Ground-state bootstrap of a Fermi–Pasta–Ulam–Tsingou chain with fixed ends

On the whole of ℝ⁴, with ħ = 1, H = 0.5p_x² + 0.25p_y² + 0.5p_z² + 0.5p_w² + V and
  V = [x² + (y − x)² + (z − y)² + (w − z)² + w²] + 0.5[x⁴ + (y − x)⁴ + (z − y)⁴ + (w − z)⁴ + w⁴] + 0.5y².
Bound the ground energy E₀ on both sides.

Bounds, including derived ones, are rounded outwards (lower ones down, upper ones up). Widths, growth factors and percentages come from the printed numbers, and keep two significant digits.

Expanded, V = x⁴ − 2x³y + 3x²y² − 2xy³ + y⁴ − 2y³z + 3y²z² − 2yz³ + z⁴ − 2z³w + 3z²w² − 2zw³ + w⁴ + 2x² − 2xy + 2.5y² − 2yz + 2z² − 2zw + 2w². The ground state is invariant under (x, y, z, w) → (−x, −y, −z, −w). The partial derivatives of V are
  V_x = 4x³ − 6x²y + 6xy² − 2y³ + 4x − 2y
  V_y = −2x³ + 6x²y − 6xy² + 4y³ − 6y²z + 6yz² − 2z³ − 2x + 5y − 2z
  V_z = −2y³ + 6y²z − 6yz² + 4z³ − 6z²w + 6zw² − 2w³ − 2y + 4z − 2w
  V_w = −2z³ + 6z²w − 6zw² + 4w³ − 2z + 4w
Stationarity, ⟨[H, O]⟩ = 0, gives
  O = xp_x: ⟨p_x²⟩ = 4⟨x⁴⟩ − 6⟨x³y⟩ + 6⟨x²y²⟩ − 2⟨xy³⟩ + 4⟨x²⟩ − 2⟨xy⟩
  O = yp_y: ⟨p_y²⟩ = −4⟨x³y⟩ + 12⟨x²y²⟩ − 12⟨xy³⟩ + 8⟨y⁴⟩ − 12⟨y³z⟩ + 12⟨y²z²⟩ − 4⟨yz³⟩ − 4⟨xy⟩ + 10⟨y²⟩ − 4⟨yz⟩
  O = zp_z: ⟨p_z²⟩ = −2⟨y³z⟩ + 6⟨y²z²⟩ − 6⟨yz³⟩ + 4⟨z⁴⟩ − 6⟨z³w⟩ + 6⟨z²w²⟩ − 2⟨zw³⟩ − 2⟨yz⟩ + 4⟨z²⟩ − 2⟨zw⟩
  O = wp_w: ⟨p_w²⟩ = −2⟨z³w⟩ + 6⟨z²w²⟩ − 6⟨zw³⟩ + 4⟨w⁴⟩ − 2⟨zw⟩ + 4⟨w²⟩
  O = 0.5xp_y − yp_x: −⟨x⁴⟩ − ⟨x³y⟩ + 3⟨x²y²⟩ − 4⟨xy³⟩ − 3⟨xy²z⟩ + 3⟨xyz²⟩ − ⟨xz³⟩ + 2⟨y⁴⟩ − ⟨x²⟩ − 1.5⟨xy⟩ − ⟨xz⟩ + 2⟨y²⟩ = 0
  O = xp_z − zp_x: −4⟨x³z⟩ + 6⟨x²yz⟩ − 2⟨xy³⟩ − 6⟨xyz²⟩ + 4⟨xz³⟩ − 6⟨xz²w⟩ + 6⟨xzw²⟩ − 2⟨xw³⟩ + 2⟨y³z⟩ − 2⟨xy⟩ − 2⟨xw⟩ + 2⟨yz⟩ = 0
So E₀ = ⟨ε⟩, with ε = 3x⁴ − 6x³y + 9x²y² − 6xy³ + 3y⁴ − 6y³z + 9y²z² − 6yz³ + 3z⁴ − 6z³w + 9z²w² − 6zw³ + 3w⁴ + 4x² − 4xy + 5y² − 4yz + 4z² − 4zw + 4w².

Every state has ⟨O†O⟩ ≥ 0, and the ground state also has ⟨O†[H, O]⟩ ≥ 0, as O cannot lower its energy. For O = ∂_x + W, with a polynomial W, these are ⟨P⟩ ≥ 0 and ⟨N⟩ ≥ 0, where
  P = xV_x + W² − W_x, N = ½V_xx − 2WV_x + 0.5W_x² + 0.25W_y² + 0.5W_z² + 0.5W_w², and likewise in the other variables, with their own ⟨p²⟩ from above as the first term of P.

From below:
  O = ∂_x + 2.2x − 0.7y − 0.1z: P₁ = 4x⁴ − 6x³y + 6x²y² − 2xy³ + 8.84x² − 5.08xy − 0.44xz + 0.49y² + 0.14yz + 0.01z² − 2.2
  O = ∂_y − 0.7x + 3.2y − 0.8z − 0.1w: P₂ = −4x³y + 12x²y² − 12xy³ + 8y⁴ − 12y³z + 12y²z² − 4yz³ + 0.49x² − 8.48xy + 1.12xz + 0.14xw + 20.24y² − 9.12yz − 0.64yw + 0.64z² + 0.16zw + 0.01w² − 3.2
  O = ∂_z − 0.1x − 0.8y + 2.2z − 0.6w: P₃ = −2y³z + 6y²z² − 6yz³ + 4z⁴ − 6z³w + 6z²w² − 2zw³ + 0.01x² + 0.16xy − 0.44xz + 0.12xw + 0.64y² − 5.52yz + 0.96yw + 8.84z² − 4.64zw + 0.36w² − 2.2
  O = ∂_w − 0.1y − 0.6z + 2.2w: P₄ = −2z³w + 6z²w² − 6zw³ + 4w⁴ + 0.01y² + 0.12yz − 0.44yw + 0.36z² − 4.64zw + 8.84w² − 2.2
  ε − 0.5P₁ − 0.25P₂ − 0.5P₃ − 0.5P₄ = x⁴ − 2x³y + 3x²y² − 2xy³ + y⁴ − 2y³z + 3y²z² − 2yz³ + z⁴ − 2z³w + 3z²w² − 2zw³ + w⁴ − 0.5475x² + 0.58xy + 0.16xz − 0.095xw − 0.63y² + 0.91yz − 0.1yw − 0.765z² + 0.6zw − 0.6025w² + 4.1
This is 3.78 plus a sum of squares, whose exact Gram matrix has size 11.
Hence E₀ ≥ 3.78.

From above:
  O = ∂_x + 2.83x − 0.179y − 0.25z − 0.073w: N₅ = −22.64x⁴ + 35.392x³y + 2x³z + 0.584x³w − 36.108x²y² − 3x²yz − 0.876x²yw + 13.468xy³ + 3xy²z + 0.876xy²w − 0.716y⁴ − y³z − 0.292y³w − 16.64x² + 6.752xy + 2xz + 0.584xw + 2.284y² − yz − 0.292yw + 6.04637475
  O = ∂_y − 0.179x + 4.29y − 0.188z − 0.007w: N₆ = −0.716x⁴ + 19.308x³y − 0.752x³z − 0.028x³w − 53.628x²y² + 2.256x²yz + 0.084x²yw + 52.912xy³ − 4.404xy²z − 0.084xy²w + 2.148xyz² − 0.716xz³ − 34.32y⁴ + 52.984y³z + 0.056y³w − 53.736y²z² − 0.084y²zw + 19.416yz³ + 0.084yz²w − 0.752z⁴ − 0.028z³w + 2.284x² + 12.95xy − 1.468xz − 0.028xw − 36.9y² + 13.04yz + 0.07yw + 2.248z² − 0.028zw + 7.134742
  O = ∂_z − 0.25x − 0.188y + 2.92z − 0.22w: N₇ = −xy³ + 3xy²z − 3xyz² + 2xz³ − 3xz²w + 3xzw² − xw³ − 0.752y⁴ + 13.936y³z − 0.88y³w − 37.296y²z² + 2.64y²zw + 36.544yz³ − 4.896yz²w + 2.256yzw² − 0.752yw³ − 23.36z⁴ + 36.8z³w − 37.68z²w² + 14.32zw³ − 0.88w⁴ − xy + 2xz − xw + 2.248y² + 7.184yz − 1.632yw − 17.36z² + 7.44zw + 2.12w² + 6.327486
  O = ∂_w − 0.073x − 0.007y − 0.22z + 2.94w: N₈ = −0.292xz³ + 0.876xz²w − 0.876xzw² + 0.584xw³ − 0.028yz³ + 0.084yz²w − 0.084yzw² + 0.056yw³ − 0.88z⁴ + 14.4z³w − 37.92z²w² + 37.04zw³ − 23.52w⁴ − 0.292xz + 0.584xw − 0.028yz + 0.056yw + 2.12z² + 7.52zw − 17.52w² + 6.34867675
  −ε − 0.22N₅ − 0.14N₆ − 0.24N₇ − 0.19N₈ = 2.08104x⁴ − 4.48936x³y − 0.33472x³z − 0.12456x³w + 6.45168x²y² + 0.34416x²yz + 0.18096x²yw − 4.13064xy³ − 0.76344xy²z − 0.18096xy²w + 0.41928xyz² − 0.32428xz³ + 0.55356xz²w − 0.55356xzw² + 0.12904xw³ + 2.1428y⁴ − 4.5424y³z + 0.2676y³w + 7.47408y²z² − 0.62184y²zw − 5.48348yz³ + 1.14732yz²w − 0.52548yzw² + 0.16984yw³ + 2.87888z⁴ − 5.56408z³w + 7.248z²w² − 4.4744zw³ + 1.68w⁴ − 0.65896x² + 0.94156xy − 0.659xz + 0.00448xw − 0.876y² + 0.67556yz + 0.43548yw − 0.55112z² + 0.78952zw − 1.18w² − 5.0539115475
This is −5.6 plus a sum of squares, whose exact Gram matrix has size 11.
Hence E₀ ≤ 5.6.

Give weight 1 to x, y, z and w and weight 2 to each momentum. Both conditions, for all O up to a total weight, and stationarity, for products of two such O, form a semidefinite program in the moments. Its least and greatest ⟨H⟩ bound E₀, and its duals are checked exactly. The width between the bounds is relative to the zero-point energy, E₀ − min V ≈ 4.24.

constraints | free moments | lower | upper | width | seconds
⟨V⟩ with position moments only | 45 | 0 | none | — | 0.03
weight 2, without ⟨O†[H, O]⟩ ≥ 0 | 39 | 3.87 | none | — | 0.04
weight 2 (19 operators) | 39 | 3.87 | 4.81 | 0.22 | 0.06
weight 3 (55 operators) | 143 | 4.2395 | 4.259 | 0.0046 | 2

Trial states give E₀ ≤ 4.54 (Hartree product) and E₀ ≤ 4.2406 (15 oscillator states a variable). The bootstrap's upper bound passes the first at weight 3.

With constraints left out at weight 3, each bound's distance from the opposite end of the best interval, [4.2395, 4.2406], grows by the factor in brackets:

restriction | lower | upper
no O above weight 2 mixes variables | 4.10 (×130) | 4.43 (×9.8)
no O above weight 2 mixes three variables | 4.2394 (×1.1) | 4.259 (×1.0)
⟨O†[H, O]⟩ ≥ 0 only to weight 2, stationarity kept | 3.87 (×340) | 4.81 (×29)
⟨O†O⟩ only to weight 2 | 3.87 (×340) | 4.81 (×29)
no O of weight 3 acts on w | 4.13 (×100) | 4.44 (×10)

The same constraints bound other means. The further columns are uncertified.

mean of | certified at weight 3 | a loose optimum at weight 2, without ⟨O†[H, O]⟩ ≥ 0 | Hartree product state
x² | [0.2149, 0.2176] | 0.2468 | 0.19
y² | [0.1658, 0.1681] | 0.19 | 0.12
z² | [0.2425, 0.2464] | 0.28 | 0.18
w² | [0.2199, 0.2229] | 0.25 | 0.19
xy | [0.0558, 0.0579] | 0.062 | 0 within 10⁻⁴
zw | [0.0759, 0.0787] | 0.086 | 0 within 10⁻⁴
yw | [0.0299, 0.0318] | 0.034 | 0 within 10⁻⁴
x⁴ | [0.1348, 0.1401] | 0.06192 | 0.10
p_x² | [1.2714, 1.2797] | 1.11 | 1.32

The loose optimum has ⟨x⁴⟩/⟨x²⟩² = 1.02, while the true ratio is in [2.84, 3.04]. The covariance of x and y is in [0.0558, 0.0579], so they are correlated. A Gaussian with variances 0.19, 0.12, 0.18 and 0.19 gives E₀ ≤ 4.544, above the best upper bound by 7.2% of the zero-point energy.